Ground-state phase diagram of the hard-core lattice gas on the ABC-stacked kagome lattice

The infinite ABC-stacked kagome lattice has sites (3,0,0), (1,1,0), (0,1,1), repeated with periods (2,0,1), (0,2,−1) and (−2,2,1), with metric R² = x² + xy + y² + 4z². Each site has an occupation n = 0 or 1, and H = Σ V nᵢnⱼ − Σ μ nᵢ, counting each pair once, with couplings labelled by symmetry class. No two particles may form a pair of class 1.

class | R² | example | pairs per site
1 | 3 | (3,0,0) to (1,1,0) | 2
2 | 5 | (1,1,0) to (0,1,1) | 2
3 | 8 | (−2,1,0) to (0,1,1) | 2
3′ | 8 | (0,3,0) to (0,1,1) | 1

Bound the ground-state energy per site, E₀, for all real V₂, V₃, V₃′ and μ.

With spatial averages θ = ⟨n⟩ and P = ⟨nᵢnⱼ⟩, the energy per site is E = −μθ + 2V₂P₂ + 2V₃P₃ + V₃′P₃′. An inequality that holds in every state of a small cluster can be averaged over all the cluster's symmetry images. That makes it a linear constraint on these moments in any configuration, periodic or not. Below, a, b, c, … are the values on a cluster's sites, in order, and brackets give the classes of their pairs.

On the right triangle a (2,−1,0), b (1,1,0), c (0,1,1) [ab excluded; bc in class 2; ac in 3], the integer N = a+b−c has ⟨N⟩ = θ and ⟨N²⟩ = 3θ − 2P₂ − 2P₃, so N(N−1) ≥ 0 gives L₁ = θ − P₂ − P₃ ≥ 0.
On the tetrahedron a (1,1,0), b (−1,2,0), c (0,3,0), d (0,1,1) [ab, ac, bc excluded; ad, bd in 2; cd in 3′], N = a+b+c−d has ⟨N⟩ = 2θ and ⟨N²⟩ = 4θ − 4P₂ − 2P₃′, so N(N−1) ≥ 0 gives L₂ = θ − 2P₂ − P₃′ ≥ 0.
On the rectangle a (2,−1,0), b (1,1,0), c (1,−1,1), d (0,1,1) [ab, cd excluded; ac, bd in 2; ad, bc in 3], N = a+b+c+d has ⟨N⟩ = 4θ and ⟨N²⟩ = 4θ + 4P₂ + 4P₃, so (N−1)(N−2) ≥ 0 gives L₃ = 1 − 4θ + 2P₂ + 2P₃ ≥ 0.
On the octahedron a (1,1,0), b (−1,2,0), c (0,3,0), d (0,1,1), e (1,2,1), f (−1,3,1) [ab, ac, bc, de, df, ef excluded; ad, ae, bd, bf, ce, cf in 2; af, be, cd in 3′], N = a+b+c+d+e+f has ⟨N⟩ = 6θ and ⟨N²⟩ = 6θ + 12P₂ + 6P₃′, so (N−1)(N−2) ≥ 0 gives L₄ = 1 − 6θ + 6P₂ + 3P₃′ ≥ 0.

These, with the obvious P₂ ≥ 0, P₃ ≥ 0 and P₃′ ≥ 0, enclose a polytope with 9 vertices. As E is linear, its least value at a vertex bounds E₀ from below.

vertex | k with Lₖ = 0 | θ | P₂ | P₃ | P₃′ | E
I | 1, 2, 4 | 1/3 | 0 | 1/3 | 1/3 | (2V₃ + V₃′ − μ)/3
II | 1, 2 | 0 | 0 | 0 | 0 | 0
III | 1, 2, 4 | 1/3 | 1/6 | 1/6 | 0 | (V₂ + V₃ − μ)/3
IV | 2, 3, 4 | 1/3 | 1/6 | 0 | 0 | (V₂ − μ)/3
V | 2, 3, 4 | 1/3 | 0 | 1/6 | 1/3 | (V₃ + V₃′ − μ)/3
VI | 1, 4 | 1/6 | 0 | 1/6 | 0 | (2V₃ − μ)/6
VII | 4 | 1/6 | 0 | 0 | 0 | −μ/6
VIII | 2, 3 | 1/4 | 0 | 0 | 1/4 | (V₃′ − μ)/4
IX | 3, 4 | 1/4 | 0 | 0 | 1/6 | (2V₃′ − 3μ)/12

Periodic structures realize these:
I: particles only where x ≡ 0 mod 2 (3-site cell, space group C2/m).
II: the empty lattice.
III: particles only where y ≡ 1 mod 4 (6-site cell, space group P2/c).
IV: particles only at (1,1,0), (0,1,1), with periods (2,2,0), (−2,4,0), (0,2,2) (6-site cell, space group C2/c).
V: particles only where x + 2z ≡ 1 mod 4 (6-site cell, space group C2/c).
VI: particles only where x + 2z ≡ 0 mod 4 (6-site cell, space group C2/m).
VII: particles only at (1,1,0), with periods (2,2,0), (−2,4,0), (0,2,2) (6-site cell, space group C2/m).
VIII: particles only at (1,−2,0), (1,1,0), (3,−2,1), (−1,3,1), (2,3,1), (2,1,2), with periods (4,0,2), (0,4,−2), (−4,4,2) (24-site cell, space group R-3c).
IX: particles only at (1,−2,0), (1,1,0), (−1,3,1), (1,0,2), (0,3,3), (0,1,4), with periods (0,4,−2), (−4,4,2), (6,0,0) (24-site cell, space group C2/c).

As all 9 are realized, the bound is always exact. A realized vertex is a ground state wherever no adjacent vertex (in brackets) is lower, for example:
VII: μ ≥ 0 (II), 2V₂ ≥ μ (IV), V₃ ≥ 0 (VI), 2V₃′ ≥ μ (IX).
VIII: μ ≥ V₃′ (II), 4V₂ ≥ 3V₃′ + μ (IV), 4V₃ + V₃′ ≥ μ (V), V₃′ ≤ 0 (IX).
IX: 4V₂ ≥ 2V₃′ + μ (IV), 4V₃ + 2V₃′ ≥ μ (V), μ ≥ 2V₃′ (VII), V₃′ ≥ 0 (VIII).

The last table starts from the box in which each moment has its own range, and admits the Lₖ by cluster size. It counts the region's vertices and those that a structure realizes. The searches whose results were kept took 0.03 s, with candidate clusters and inequalities already listed.

inequalities | vertices | realized | relative volume
none | 16 | 1 | 4010
up to 3 sites | 8 | 1 | 669
up to 4 sites | 7 | 3 | 4.35
up to 6 sites | 9 | 9 | 1.00